The Hartree–Fock weight in azetidine, from energy moments

Azetidine, C₃H₇N, has the SMILES C1CNC1, whose order numbers its heavy atoms. The conformer taken has these (x, y, z) in Å and their images under x → −x: C1 (0, −0.23, −0.96), C2 (−1.05, 0.02, 0.15), N3 (0, −0.22, 1.16), H on C1 (0, 0.45, −1.82), H on C1 (0, −1.26, −1.31), H on C2 (−1.43, 1.06, 0.13), H on C2 (−1.91, −0.66, 0.21), H on N3 (0, 0.42, 1.95). Ĥ is the Coulomb Hamiltonian of 8 electrons (24 more are frozen) in 8 orbitals: 9a′² 10a′² 5a″² 11a′² of Hartree–Fock (RHF) in cc-pVDZ, and the span of their 4 most occupied MP2 natural virtuals. Its rounded integrals define a finite-basis problem, not the continuum one. Energies are in mEh, with totals counted from E(RHF) = −172.092 Eh. The Fock levels are 9a′ −516 (44% on H), 10a′ −467 (28% on C1), 5a″ −450 (30% on C1), 11a′ −366 (69% on N3), 6a″ 572 (50% on C1), 12a′ 622 (43% on C1), 13a′ 690 (49% on C1) and 14a′ 931. Percentages are uncertified weights of orbitals on atoms (all H together) and, below, of vectors in excitations i → a of the RHF determinant (only the largest are listed).

ψ is the lowest of 924 ¹A′ states (in Cs), with energy E₀. Bound w = |⟨Φ|ψ⟩|², for the RHF determinant Φ, from its Lanczos coefficients a_k (diagonal) and b_k, which encode its energy moments, and a sharp floor under the second level. Bounds are rounded outwards. Widths are taken from the printed bounds; other table entries, intermediate steps and diagnostics use unrounded values.

As exceptions, (V/D)², the share of the variance and the share of the slack come from the printed numbers.

The second ¹A′ level (89% 11a′ → 12a′), rounded down, is β = 675. A verified Cholesky factorization of Ĥ − β plus a rank-one term proves that only ψ lies below it (this step needs the whole matrix, and is not timed below). So w is Φ's whole weight below 675. These are the heaviest excitations in ψ, each with the norm V and mean energy D of its part of ĤΦ, and the first-order weight (V/D)² (all uncertified):
excitation | coupling V | energy D | (V/D)² | weight in ψ
11a′² → 14a′² | 104 | 1901 | 0.0030 | 0.0030
5a″² → 6a″² | 76 | 1458 | 0.0027 | 0.0025
10a′ 5a″ → 6a″ 13a′ | 76 | 1674 | 0.0021 | 0.0020
9a′² → 12a′² | 69 | 1665 | 0.0017 | 0.0016
10a′² → 13a′² | 59 | 1762 | 0.0011 | 0.0010

Their V² make up 63% of the variance, b₁² = 219.58². With a₁ = 0, Cantelli's inequality gives w ≥ 675²/(675² + 219.58²) ≈ 0.904. Next, a₂ = 1814.58, so the Ritz values are 907.29 ∓ √(907.29² + 219.58²) = −26.19 and 1840.77. As E₀ is below the first, averaging (Ĥ − 1840.77)² in Φ gives w ≤ (219.58² + 1840.77²)/1866.96² ≈ 0.9860 (Gauss). For the other side, the pivots of the Lanczos matrix minus β start from d₁ = −675, with d₂ = 1814.58 − 675 + 219.58²/675 = 1211.0. Closing the chain with a* = β + b₂²/d₂ = 675 + 384.11²/1211.0 = 796.8 makes β an eigenvalue, with the levels −29, 675 and 1965.4 (Gauss–Radau) and the lowest eigenvector (1, −0.1319, 0.0613). No spectrum with these moments has less weight below β (Chebyshev–Markov–Stieltjes), so w ≥ 1/(1 + 0.1319² + 0.0613²) ≈ 0.9792.

Repeating this for 6 steps (4 ms to find a_k and b_k), the lowest levels also enclose E₀ (Lehmann, Ritz). The last column uses the uncertified w = 0.98466:
k | a_k | b_k | d_k | a* | E₀ ≥ | E₀ ≤ | w ≥ | w ≤ | width/(1 − w)
1 | 0 | 220 | −675 | 604 | −71.5 | 0 | 0.904 | 1 | 6.3
2 | 1815 | 384 | 1211 | 797 | −29.0 | −26.1 | 0.9792 | 0.9860 | 0.44
3 | 2992 | 1035 | 2195 | 1163 | −27.21 | −26.89 | 0.98402 | 0.98499 | 0.063
4 | 2819 | 1316 | 1656 | 1720 | −27.070 | −27.001 | 0.98448 | 0.98476 | 0.018
5 | 4122 | 1463 | 2402 | 1566 | −27.036 | −27.022 | 0.984629 | 0.984691 | 0.0040
6 | 3594 | 1995 | 2029 | 2637 | −27.0307 | −27.0263 | 0.984651 | 0.984675 | 0.0016

At k = 3, 66% of the slack is in the lower bound, whose spectrum puts 0.0019 at 675. The true second level has 4.4×10⁻⁸, and the heaviest excited levels have 0.0010 at 1339 (36% 5a″² → 6a″²), 0.0016 at 1835 (22% 9a′ 10a′ → 12a′ 13a′) and 0.0032 at 1914 (35% 11a′² → 14a′²), uncertified. Lowering β to 324 or 113 would leave w ≥ 0.9821 or 0.971. Knowing E₀ = −27.03 would give Eckart's w ≥ 675/702.03 ≈ 0.961, and Gordon's w ≤ 1/(1 + (27.03/219.58)²) ≈ 0.986, and then [0.98392, 0.98475] at k = 2, [0.98457, 0.98468] at k = 3 and [0.984643, 0.984667] at k = 4.